Quantum bond vibrations in a C₁₈H₁₂ skeleton with one five-membered ring, two six-membered rings and one eight-membered ring

In a Su–Schrieffer–Heeger model without Coulomb terms, 18 π electrons in all, each of spin ½, move on 18 carbon atoms, bonded along 1–2–3–4–5–6–7–8–9–1, 2–7, 4–18–17–16–15–14–13–5, 6–10–11–12–13. The one-electron matrix h has −t on each of the 21 bonds, and each t is the coordinate of its own untruncated oscillator, with the potential (t − 1)²/κ and the quantum ω. In units of an unstrained bond's hopping, κ = 0.5 and ω = 0.05. Enclose the ground energy E, counted from the free oscillators' zero-point energy.

Bounds are rounded outwards (lower ones down, upper ones up), and both terms of a bond's energy are rounded so as to lower it. The tables' gaps come from the printed numbers.

At t = 1, det(x + h) = x¹⁸ − 21x¹⁶ + 180x¹⁴ − 2x¹³ − 820x¹² + 28x¹¹ + 2158x¹⁰ − 148x⁹ − 3324x⁸ + 374x⁷ + 2873x⁶ − 466x⁵ − 1230x⁴ + 260x³ + 185x² − 46x − 1. The occupied Hückel levels are −2.519, −2.078, −1.818, −1.600, −1.340, −1.132, −0.942, −0.490, −0.312, which give −24.462. A Lewis structure that doubles 1–9, 2–3, 4–18, 5–13, 6–10, 7–8, 11–12, 14–15, 16–17, at t = 1.5, gives E ≤ −9·2.5 = −22.5.

At any geometry the electrons' energy is at least −tr|X|, with X = h − μ, and tr|X| ≤ tr(A + XA⁻¹X)/2 for every matrix A > 0. That is quadratic in the t's, so H lies above a set of softened harmonic oscillators. For μ = 0 and a diagonal A, each atom adds −A/2. A bond gains −ct², with c the mean of 1/A on its two atoms, and its ground energy is −c/(1 − κc) + (ω/2)(√(1 − κc) − 1).
A = 2, as in McClelland's bound, gives E ≥ −18·1 − 21(0.6667 + 0.0034) = −32.0721. Better, take A = 1.9 on the twelve atoms with two bonds and 2.3 on the six atoms with three bonds:
eight bonds of type 2–2: c = 10/19, 1 − κc = 14/19, energy −0.7143 − 0.0036
eight bonds of type 2–3: c = 210/437, 1 − κc = 332/437, energy −0.6326 − 0.0033
five bonds of type 3–3: c = 10/23, 1 − κc = 18/23, energy −0.5556 − 0.0029
So E ≥ −(12·1.9 + 6·2.3)/2 − 8·0.7179 − 8·0.6359 − 5·0.5585 = −31.9229.

From above, relaxing the bonds to t = 1 + κp, with p the bond order, moves the levels to −3.21, −2.68, −2.38, −2.08, −1.72, −1.48, −1.22, −0.67, −0.45, at an elastic cost of 3.672. From the unrounded levels, that determinant gives E ≤ −28.112, and mixing in states with one phonon and one electron–hole pair gives E ≤ −28.143 (50 ms). The unrounded levels' HOMO–LUMO gap goes from 0.332 to 0.499. The tables give upper minus lower bound relative to the upper bound's gain over Hückel, here 3.681. The choice A = |X|, with μ at the Fermi level, makes the inequality exact at one geometry. At the relaxed one its diagonal is 1.60, 2.00, 1.62, 2.00, 1.93, 2.03, 1.94, 1.61, 1.72, 1.68, 1.77, 1.68, 2.02, 1.59, 1.72, 1.61, 1.72, 1.57. The first two rows are worked above, and each later bound is a separate certificate with a full matrix A.
A | E ≥ | gap
a number | −32.0721 | 107%
by number of bonds | −31.9229 | 103%
|X| with every t ≈ 1.29 | no bound: the oscillators are unstable | undefined
|X| at the relaxed geometry | −28.277 | 3.6%
optimized (70 ms) | −28.268 | 3.4%

At the relaxed geometry the comparison potential touches the true one and is convex, so for classical nuclei that geometry is the global minimum (to 10⁻⁶ in energy). The optimized A leaves frequencies of 0.39 to 0.88 times ω. Against the determinant it loses 0.156, 4.5% of that in the potential's minimum and 95.5% in zero-point energy, while the phonon admixture gains 0.031. Uncertified:
bonds | Hückel p | relaxed t | mean t in the lower bound
1–2 | 0.55 | 1.26 | 1.26
1–9 | 0.68 | 1.36 | 1.35
2–3 | 0.57 | 1.29 | 1.29
2–7 | 0.49 | 1.24 | 1.24
3–4 | 0.65 | 1.32 | 1.32
4–5 | 0.41 | 1.19 | 1.19
4–18 | 0.53 | 1.29 | 1.27
5–6 | 0.58 | 1.30 | 1.30
5–13 | 0.52 | 1.27 | 1.26
6–7 | 0.45 | 1.21 | 1.21
6–10 | 0.57 | 1.28 | 1.28
7–8 | 0.62 | 1.33 | 1.32
8–9 | 0.62 | 1.30 | 1.30
10–11 | 0.69 | 1.35 | 1.35
11–12 | 0.64 | 1.31 | 1.31
12–13 | 0.63 | 1.33 | 1.32
13–14 | 0.45 | 1.19 | 1.20
14–15 | 0.72 | 1.39 | 1.38
15–16 | 0.57 | 1.25 | 1.26
16–17 | 0.64 | 1.35 | 1.33
17–18 | 0.64 | 1.30 | 1.31

one change | range of relaxed t | E ≥, relaxed A | E ≥, optimized A | E ≤ | gap
ω = 0.03 | as above | −28.211 | −28.208 | −28.131 | 2.1%
ω = 0.3 | as above | −29.100 | −28.924 | −28.271 | 17%
ω = 0.5 | as above | −29.759 | −29.382 | −28.352 | 26%
ω = 1 | as above | −31.404 | −30.410 | −28.509 | 47%
κ = 0.1 | 1.04 to 1.07 | −25.225 | −25.225 | −25.197 | 3.8%
κ = 0.2 | 1.08 to 1.15 | −25.987 | −25.986 | −25.932 | 3.7%
κ = 0.3 | 1.12 to 1.23 | −26.750 | −26.746 | −26.668 | 3.5%
κ = 1.2 | 1.34 to 2.08 | unstable | −33.690 | −33.412 | 3.1%
κ = 1.5 | 1.39 to 2.38 | unstable | −36.084 | −35.754 | 2.9%